Slowest relaxation of a stirred mixture of 4 species

N particles react by
A + C ⇌ A + D, k = 2 forward, 1 back
A + D ⇌ 2B, k = 3 forward, 2 back
B + C ⇌ B + D, k = 2 forward, 1 back
2C ⇌ C + D, k = 2 forward, 1 back
C + D ⇌ 2D, k = 2 forward, 1 back
at rates k·nn′/N, or k·n(n − 1)/N for like reactants. Bound the master equation's least nonzero decay rate Δ, over all compositions, as N → ∞.

All bounds are rounded outwards (lower ones down, upper ones up). The percentage width comes from the printed bounds.

Write dp/dt = −Hp/N. Detailed balance holds at A:B:C:D = 3:3:1:2, so H is similar to a sum of positive terms hᵢⱼ, one for each pair of particles. It conserves n(B) + 2n(C) + 2n(D). Two particles: H = [[2,−1,0], [−2,4,−4], [0,−3,4]] on AC,AD,BB; H = [[2,−1], [−2,1]] on BC,BD; H = [[4,−1,0], [−4,3,−2], [0,−2,2]] on CC,CD,DD; and H = 0 on any other pair. So a pair term has norm at most 7.646.

Upper bounds. The fractions obey a′ = −3ad + 2b², b′ = 6ad − 4b², c′ = −2ac + ad − 2bc + bd − 2c² − cd + d², d′ = 2ac − 4ad + 2b² + 2bc − bd + 2c² + cd − d². Near an equilibrium, linear observables are eigenfunctions up to an error of order 1/√N, so each nonzero eigenvalue x of the linearized dynamics is at least Δ. Among the species present, its matrix is minus the Jacobian. For absent species it is instead minus the rate matrix of one such particle in that background, which counts as lost when a reaction leaves two of them. A search for equilibria with low x gave these examples. By composition A:B:C:D,
1:0:0:0 has [[0,0,0,0], [0,0,0,0], [0,0,2,−1], [0,0,−2,4]], x²(x² − 6x + 6) = 0, so Δ ≤ 3 − √3 ≤ 1.26795.
0:0:1:2 has [[2,0,0,0], [0,0,0,0], [0,0,2,−1], [0,0,−2,1]], x²(x − 2)(x − 3) = 0, so Δ ≤ 2.
108:18:1:2 has [[2,−24,0,108], [−4,48,0,−216], [0,0,86,−43], [2,−24,−86,151]]/43, x²(43x² − 287x + 366) = 0, so Δ ≤ 1.717.
3:3:1:2 has [[2,−4,0,3], [−4,8,0,−6], [0,0,6,−3], [2,−4,−6,6]]/3, x²(3x² − 22x + 36) = 0, so Δ ≤ (11 − √13)/3 ≤ 2.465.
3:6:4:8 has [[8,−8,0,3], [−16,16,0,−6], [0,0,14,−7], [8,−8,−14,10]]/7, x²(7x² − 48x + 78) = 0, so Δ ≤ (24 − √30)/7 ≤ 2.647.

Lower bounds. H² sums products of pair terms that coincide (≥ 0), share one particle (T) or are disjoint (R ≥ 0). If T + tR ≥ κH for n particles and some fixed t, averaging over the n-subsets of N particles gives T + tR(n − 3)/(N − 3) ≥ κH(N − 2)/(n − 2). For large N the left side is at most H², so Δ ≥ κ/(n − 2). For n = 3, κ is the least generalized eigenvalue away from the zero mode. On the classes of connected states on which H acts:
AAC,AAD,ABB: H = [[4,−2,0], [−4,8,−4], [0,−6,4]], T = [[12,−12,4], [−24,36,−16], [12,−24,12]], κ² − 6κ + 6 = 0, κ = 3 − √3
ABC,ABD,BBB: H = [[4,−2,0], [−4,5,−12], [0,−3,12]], T = [[12,−9,12], [−18,36,−108], [6,−27,96]], 2κ² − 22κ + 45 = 0, κ = (11 − √31)/2
ACC,ACD,ADD,BBC,BBD: H = [[8,−2,0,0,0], [−8,9,−4,−4,0], [0,−4,10,0,−4], [0,−3,0,8,−2], [0,0,−6,−4,6]], T = [[48,−21,6,4,0], [−84,72,−54,−36,20], [24,−54,72,32,−32], [12,−27,24,44,−22], [0,30,−48,−44,34]], 26κ⁴ − 546κ³ + 3687κ² − 9135κ + 6336 = 0, κ = 1.121
BCC,BCD,BDD: H = [[8,−2,0], [−8,6,−4], [0,−4,4]], T = [[48,−18,6], [−72,42,−24], [24,−24,18]], (κ − 3)(2κ − 15) = 0, κ = 3
CCC,CCD,CDD,DDD: H = [[12,−2,0,0], [−12,10,−4,0], [0,−8,8,−6], [0,0,−4,6]], T = [[108,−30,6,0], [−180,102,−48,18], [72,−96,78,−54], [0,24,−36,36]], (κ − 3)(2κ − 15)(κ − 12) = 0, κ = 3
So Δ ≥ 1.12.
For n = 4, t = 1, κ is the least generalized eigenvalue away from the zero mode. On the worst classes of connected states on which H acts:
AAAC,AAAD,AABB: H = [[6,−3,0], [−6,12,−4], [0,−9,4]], T + R = [[36,−36,8], [−72,108,−32], [36,−72,24]], κ² − 12κ + 24 = 0, κ = 6 − 2√3
AABC,AABD,ABBB: H = [[6,−3,0], [−6,9,−12], [0,−6,12]], T + R = [[36,−30,24], [−60,108,−156], [24,−78,132]], κ² − 17κ + 58 = 0, κ = (17 − √57)/2
AACC,AACD,AADD,ABBC,ABBD,BBBB: H = [[12,−3,0,0,0,0], [−12,15,−6,−4,0,0], [0,−6,18,0,−4,0], [0,−6,0,10,−3,0], [0,0,−12,−6,10,−24], [0,0,0,0,−3,24]], T + R = [[136,−62,16,8,0,0], [−248,232,−164,−68,32,0], [64,−164,280,48,−80,96], [48,−102,72,96,−48,48], [0,96,−240,−96,174,−624], [0,0,36,12,−78,480]], 19κ⁵ − 1185κ⁴ + 27244κ³ − 284224κ² + 1326152κ − 2161184 = 0, κ = 3.508
ABCC,ABCD,ABDD,BBBC,BBBD: H = [[12,−3,0,0,0], [−12,12,−6,−12,0], [0,−6,12,0,−12], [0,−3,0,18,−3], [0,0,−6,−6,15]], T + R = [[136,−56,16,24,0], [−224,190,−116,−264,96], [64,−116,178,144,−228], [24,−66,36,276,−90], [0,48,−114,−180,222]], 24κ⁴ − 1183κ³ + 20308κ² − 143608κ + 347112 = 0, κ = 5.247
ACCC,ACCD,ACDD,ADDD,BBCC,BBCD,BBDD: H = [[18,−3,0,0,0,0,0], [−18,18,−6,0,−4,0,0], [0,−12,18,−9,0,−4,0], [0,0,−6,18,0,0,−4], [0,−3,0,0,16,−3,0], [0,0,−6,0,−12,13,−6], [0,0,0,−9,0,−6,10]], T + R = [[300,−88,16,0,8,0,0], [−528,366,−180,48,−104,32,0], [192,−360,366,−276,96,−92,56], [0,64,−184,300,0,48,−80], [36,−78,36,0,232,−74,16], [0,96,−138,108,−296,202,−116], [0,0,84,−180,64,−116,124]], κ = 2.782
So Δ ≥ 1.26794.

Lower bounds on Δ as n grows. Knabe's version uses only the n-particle gap ε and the pair term's norm, and the other columns are κ/(n − 2):
n | largest matrix | gap ε of H ≥ | Knabe (ε − 7.646)/(n − 2) | t = 0 | t = 1 | t = 100 | seconds
3 | 5 | 4 | none | 1.12 | 1.12 | 1.12 | 0.04
4 | 7 | 5.432 | none | 1.26794 | 1.26794 | 1.26794 | 0.05
5 | 9 | 6.788 | none | 1.26794 | 1.26794 | 1.26794 | 0.07
7 | 15 | 9.416 | 0.354 | 1.26794 | 1.26794 | 1.26794 | 0.1
10 | 26 | 13.28 | 0.704 | 1.26794 | 1.26794 | 1.26794 | 0.2
15 | 51 | 19.66 | 0.924 | 1.26794 | 1.26794 | 1.26794 | 0.4
25 | 126 | 32.38 | 1.07 | 1.26794 | 1.26794 | 1.26794 | 1

So 1.26794 ≤ Δ ≤ 1.26795, a width of under 0.001% of the upper bound. A worst state (uncertified) at n = 25, t = 100 has mean composition 96:<1:3:1%, against 100:0:0:0% for the best equilibrium above.